Effective mass along ∇y from the ground state's density, in a base-centred monoclinic lattice with space group Cc

In the infinite continuum, H = −∇² + (∇²√ρ)/√ρ has ground state √ρ, where

ρ = 1 + 0.35 C₁ − 0.35 C₂ + 0.4 C₃
C₁ = cos x cos y
C₂ = sin(x − z) sin y
C₃ = sin 2x

The coordinates are the phases of the reciprocal basis vectors, in which ∇² = ∂x² + 0.5∂x∂z + 1.25∂y² + 1.5∂z². For small k along ∇y the lowest band is φ|k|². Bound φ = m/m*, which is also a mean-field condensate's superfluid fraction at this density.

Bounds and percentage ranges are rounded outwards (lower limits down, upper ones up). Percentages come from the printed numbers.

For periodic u, the state √ρ exp(iκ(y + u)) has energy κ²J, where J = ⟨ρ|∇(y + u)|²⟩ is a mean over the cell. The best u is exact to order κ², so φ = min J/1.25. Subdividing the cell proves 0.16 ≤ ρ ≤ 1.84, so φ ≥ 0.16. By Cauchy–Schwarz, any conserved current also gives a lower bound. A uniform one gives φ ≥ 1/⟨1/ρ⟩ ≥ 0.81, and straight streamlines (Leggett) the mean of each line's harmonic mean, φ ≥ 0.92. At fixed y, ρ averages to 1, so no u(y) improves on φ ≤ 1.

Any u has a residual r = ∇·ρ∇(y + u), and correcting it would lower J by exactly ⟨r (−∇·ρ∇)⁻¹ r⟩. Replacing ρ there by its extremes puts the minimum between J − R/0.16 and J − R/1.84, where R = ⟨r (−∇²)⁻¹ r⟩. These 13 waves are needed, with −∇²f = tf:

wave | t | mean square
f₁ = cos x sin y | 2.25 | 1/4
f₂ = sin(x − z) cos y | 3.25 | 1/4
f₃ = sin z | 1.5 | 1/2
f₄ = sin x sin y | 2.25 | 1/4
f₅ = cos(x + z) cos y | 4.25 | 1/4
f₆ = sin(2x − z) | 4.5 | 1/2
f₇ = sin 2y | 5 | 1/2
f₈ = cos 2y sin z | 6.5 | 1/4
f₉ = cos 2x sin 2y | 9 | 1/4
f₁₀ = sin(2x − z) cos 2y | 9.5 | 1/4
f₁₁ = sin 3x sin y | 10.25 | 1/4
f₁₂ = cos(3x − z) cos y | 10.25 | 1/4
f₁₃ = cos(2x − 2z) sin 2y | 13 | 1/4

∇y·∇C₁ = −1.25 f₁, ∇y·∇C₂ = 1.25 f₂ and ∇y·∇C₃ = 0. So u = 0 has r = −0.4375 f₁ − 0.4375 f₂ and R = 0.4375²×(1/4)/2.25 + 0.4375²×(1/4)/3.25 ≈ 0.03599, giving 0.820 ≤ φ ≤ 0.985, which gains nothing from below. Next vary u in f₁ and f₂.

−∇·(C₁∇f₁) = (5/8) f₇ + (9/8) f₉
−∇·(C₂∇f₁) = −(1/16) f₃ + (7/16) f₆ + (11/16) f₈ − (17/16) f₁₀
−∇·(C₃∇f₁) = (1/8) f₄ + (17/8) f₁₁
−∇·(C₁∇f₂) = −(5/16) f₃ + (11/16) f₆ − (15/16) f₈ + (21/16) f₁₀
−∇·(C₂∇f₂) = (5/8) f₇ − (13/8) f₁₃
−∇·(C₃∇f₂) = (7/8) f₅ − (19/8) f₁₂

With coefficients c₁ and c₂, J = 1.25 + 0.21875 c₁ + 0.21875 c₂ + 0.5625 c₁² + 0.8125 c₂². Near its minimum, u = −0.19 f₁ − 0.13 f₂ has J ≈ 1.2140 and
r = −0.01 f₁ − 0.015 f₂ − 0.0100625 f₃ + 0.0095 f₄ + 0.0455 f₅ + 0.0021875 f₆ + 0.013125 f₇ − 0.088375 f₈ + 0.0748125 f₉ + 0.130375 f₁₀ + 0.1615 f₁₁ − 0.1235 f₁₂ + 0.0739375 f₁₃.
Then R ≈ 0.00223 (its largest parts being 29% from f₁₁, 20% from f₁₀ and 17% from f₁₂), so 0.960 ≤ φ ≤ 0.971. The best u has the symmetry of ∇y·∇ρ, and all such waves up to a cutoff give:

symmetrized waves in u | J/1.25 ≤ | φ ≥ | φ ≤ | width/(1 − φ) | time
6 with t ≤ 3.25 | 0.972 | 0.959 | 0.971 | 39% | 5 ms
15 with t ≤ 6.5 | 0.9708 | 0.9612 | 0.9700 | 28% | 1 ms
33 with t ≤ 12.25 | 0.9693 | 0.9674 | 0.9691 | 5.5% | 1 ms
74 with t ≤ 20.25 | 0.96908 | 0.96809 | 0.96900 | 2.9% | 6 ms
164 with t ≤ 36.25 | 0.96889 | 0.96876 | 0.96888 | 0.39% | 8 ms
361 with t ≤ 59.5 | 0.968864 | 0.968848 | 0.968862 | 0.045% | 18 ms
481 with t ≤ 72 | 0.9688611 | 0.9688553 | 0.9688606 | 0.017% | 31 ms

So 1.0321402 ≤ m*/m ≤ 1.0321459. Second order in ρ − 1 gives 1 − 0.03599/1.25, which is provably too high, by 7.5% to 7.6% of 1 − φ. Along ∇x, φ lies in [0.8890, 0.8892], so that direction is heavier. Along ∇z, φ lies in [0.9852, 0.9853], so that direction is lighter.

Changing the modulation gives:

ρ | second order | certified φ
1 + 0.175 C₁ − 0.175 C₂ + 0.2 C₃ | 0.9928 | [0.9926, 0.9927]
1 − 0.35 C₂ + 0.4 C₃ | 0.9882 | [0.9875, 0.9876]
1 + 0.35 C₁ + 0.4 C₃ | 0.9830 | [0.9820, 0.9821]
1 + 0.35 C₁ − 0.35 C₂ | 0.9712 | [0.9702, 0.9703]